Concavity in a coupling for the spin-1/2 XXZ model on a graph of eight sites and ten bonds

The bonds ⟨ij⟩ are 1–2, 1–3, 2–3, 3–4, 3–5, 4–6, 5–6, 6–7, 6–8, 7–8. H = Σ J [Δ SᵢᶻSⱼᶻ − SᵢˣSⱼˣ − SᵢʸSⱼʸ], in the sector whose total Sᶻ is N below its maximum. Bound the lowest eigenvalue E(Δ) over the whole range given, and at its midpoint the ground-state mean O of dH/dΔ, which is Σ J SᵢᶻSⱼᶻ.
  (a) N = 4; J = 4; −3 ≤ Δ ≤ −1
  (b) N = 4; J = 4; −1 ≤ Δ ≤ 3
  (c) N = 4; J = 8 on 3–4, 3–5, 4–6, 5–6 and 4 elsewhere; 0 ≤ Δ ≤ 2

Bounds are rounded outwards (lower ones down, upper ones up). Percentages come from the rounded numbers as printed.

(a) No off-diagonal element is positive, so by Perron–Frobenius some ground state is nonnegative and has every symmetry. Up to the site permutations (1 7 2 8)(3 6), (1 2) and (4 5), and flipping all spins, the amplitudes (with their weights) are ψ₁ on ↓↓↓↓↑↑↑↑ (4), ψ₂ on ↓↓↓↑↑↓↑↑ (4), ψ₃ on ↓↓↓↑↑↑↓↑ (8), ψ₄ on ↓↓↑↓↑↓↑↑ (4), ψ₅ on ↓↓↑↓↑↑↓↑ (16), ψ₆ on ↓↓↑↑↑↓↓↑ (8), ψ₇ on ↓↓↑↑↑↑↓↓ (2), ψ₈ on ↓↑↓↓↑↑↓↑ (16), ψ₉ on ↓↑↓↑↑↓↓↑ (8). The weight w counts the configurations that share an amplitude. H is symmetric for the squared norm Σ wψ², and ⟨H⟩ = Σ wψ(Hψ)/Σ wψ². On the amplitudes, H acts as
  (Hψ)₁ = 6Δψ₁ − 4ψ₂
  (Hψ)₂ = −4ψ₁ − 2Δψ₂ − 4ψ₃ − 4ψ₄
  (Hψ)₃ = −2ψ₂ + (−2 + 2Δ)ψ₃ − 4ψ₅
  (Hψ)₄ = −4ψ₂ − 2Δψ₄ − 8ψ₅
  (Hψ)₅ = −2ψ₃ − 2ψ₄ + (−2 − 2Δ)ψ₅ − 2ψ₆ − 4ψ₈
  (Hψ)₆ = −4ψ₅ + (−2 − 2Δ)ψ₆ − 2ψ₇ − 4ψ₉
  (Hψ)₇ = −8ψ₆ + 2Δψ₇
  (Hψ)₈ = −4ψ₅ + (−4 − 2Δ)ψ₈ − 4ψ₉
  (Hψ)₉ = −4ψ₆ − 8ψ₈ + (−4 − 6Δ)ψ₉

For any positive ψ, the lowest level is a weighted average of the entry-by-entry ratios Hψ/ψ, as the overlap of ψ with that nonnegative ground state shows. So the least ratio is a lower bound (Barta). Barta's bound at the two ends:
  at Δ = −3, ψ = (45, 8, 2, 2, 1, 1, 1, 1, 1) gives Hψ = (−842, −148, −36, −28, −10, −6, −14, −6, 2) and E ≥ −842/45 ≥ −18.72
  at Δ = −1, ψ = (1, 1, 1, 1, 1, 1, 1, 1, 1) gives Hψ = (−10, −10, −10, −10, −10, −10, −10, −10, −10) and E ≥ −10
A minimum of linear functions is concave, so in between E lies above the chord through these bounds: E ≥ −5.64 + 4.36Δ.

The trial state (15, 4, 1, 1, 0, 0, 0, 0, 0) gives
  E ≤ [−960 − 1088 − 80 − 64 + (5400 − 128 + 16 − 8)Δ]/(900 + 64 + 8 + 4) = (−2192 + 5280Δ)/976,
so −14.360 ≤ E(−2) ≤ −13.06. The midpoint's ground state is a trial state at both ends, so E(midpoint ± s) ≤ E(midpoint) ± sO. Thus (−10 + 13.06) ≤ O ≤ (−13.06 + 18.72), or 3.060 ≤ O ≤ 5.660. Numerically (uncertified) E(−2) ≈ −13.093 and O ≈ 5.329, so the range is 49% of |O|.

(b) Now
  (Hψ)₁ = 6Δψ₁ − 4ψ₂
  (Hψ)₂ = −4ψ₁ − 2Δψ₂ − 4ψ₃ − 4ψ₄
  (Hψ)₃ = −2ψ₂ + (−2 + 2Δ)ψ₃ − 4ψ₅
  (Hψ)₄ = −4ψ₂ − 2Δψ₄ − 8ψ₅
  (Hψ)₅ = −2ψ₃ − 2ψ₄ + (−2 − 2Δ)ψ₅ − 2ψ₆ − 4ψ₈
  (Hψ)₆ = −4ψ₅ + (−2 − 2Δ)ψ₆ − 2ψ₇ − 4ψ₉
  (Hψ)₇ = −8ψ₆ + 2Δψ₇
  (Hψ)₈ = −4ψ₅ + (−4 − 2Δ)ψ₈ − 4ψ₉
  (Hψ)₉ = −4ψ₆ − 8ψ₈ + (−4 − 6Δ)ψ₉

Barta's bound at the two ends:
  at Δ = −1, ψ = (1, 1, 1, 1, 1, 1, 1, 1, 1) gives Hψ = (−10, −10, −10, −10, −10, −10, −10, −10, −10) and E ≥ −10
  at Δ = 3, ψ = (1, 2, 1, 3, 5, 12, 4, 13, 45) gives Hψ = (10, −32, −20, −66, −124, −304, −72, −330, −1142) and E ≥ −330/13 ≥ −25.39
The chord gives E ≥ −13.8475 − 3.8475Δ.

The trial state (0, 1, 1, 3, 4, 6, 3, 7, 13) gives
  E ≤ [−64 − 160 − 432 − 3584 − 4128 − 288 − 10752 − 13728 + (−8 + 16 − 72 − 512 − 576 + 36 − 1568 − 8112)Δ]/(4 + 8 + 36 + 256 + 288 + 18 + 784 + 1352) = (−33136 − 10796Δ)/2746,
so −17.695 ≤ E(1) ≤ −15.99. The ends then give (−25.39 + 15.99)/2 ≤ O ≤ (−15.99 + 10)/2, or −4.700 ≤ O ≤ −2.995. Numerically E(1) ≈ −16.010 and O ≈ −3.994, so the range is 43% of |O|.

(c) Now
  (Hψ)₁ = 6Δψ₁ − 8ψ₂
  (Hψ)₂ = −8ψ₁ − 6Δψ₂ − 4ψ₃ − 8ψ₄
  (Hψ)₃ = −2ψ₂ + (−2 + 2Δ)ψ₃ − 8ψ₅
  (Hψ)₄ = −8ψ₂ − 2Δψ₄ − 8ψ₅
  (Hψ)₅ = −4ψ₃ − 2ψ₄ + (−2 − 2Δ)ψ₅ − 4ψ₆ − 4ψ₈
  (Hψ)₆ = −8ψ₅ + (−2 − 2Δ)ψ₆ − 2ψ₇ − 4ψ₉
  (Hψ)₇ = −8ψ₆ + 6Δψ₇
  (Hψ)₈ = −4ψ₅ + (−4 − 2Δ)ψ₈ − 8ψ₉
  (Hψ)₉ = −4ψ₆ − 16ψ₈ + (−4 − 10Δ)ψ₉

Barta's bound at the two ends:
  at Δ = 0, ψ = (6, 13, 12, 16, 20, 24, 11, 33, 46) gives Hψ = (−104, −224, −210, −264, −348, −414, −192, −580, −808) and E ≥ −580/33 ≥ −17.58
  at Δ = 2, ψ = (1, 3, 2, 3, 5, 9, 2, 16, 43) gives Hψ = (−12, −76, −42, −76, −144, −270, −48, −492, −1324) and E ≥ −1324/43 ≥ −30.80
The chord gives E ≥ −17.58 − 6.61Δ.

The trial state (0, 1, 1, 1, 2, 3, 1, 5, 10) gives
  E ≤ [−48 − 160 − 96 − 1344 − 1536 − 48 − 8640 − 10560 + (−24 + 16 − 8 − 128 − 144 + 12 − 800 − 8000)Δ]/(4 + 8 + 4 + 64 + 72 + 2 + 400 + 800) = (−22432 − 9076Δ)/1354,
so −24.190 ≤ E(1) ≤ −23.27. The ends then give (−30.8 + 23.27) ≤ O ≤ (−23.27 + 17.58), or −7.530 ≤ O ≤ −5.690. Numerically E(1) ≈ −23.291 and O ≈ −6.722, so the range is 27% of |O|.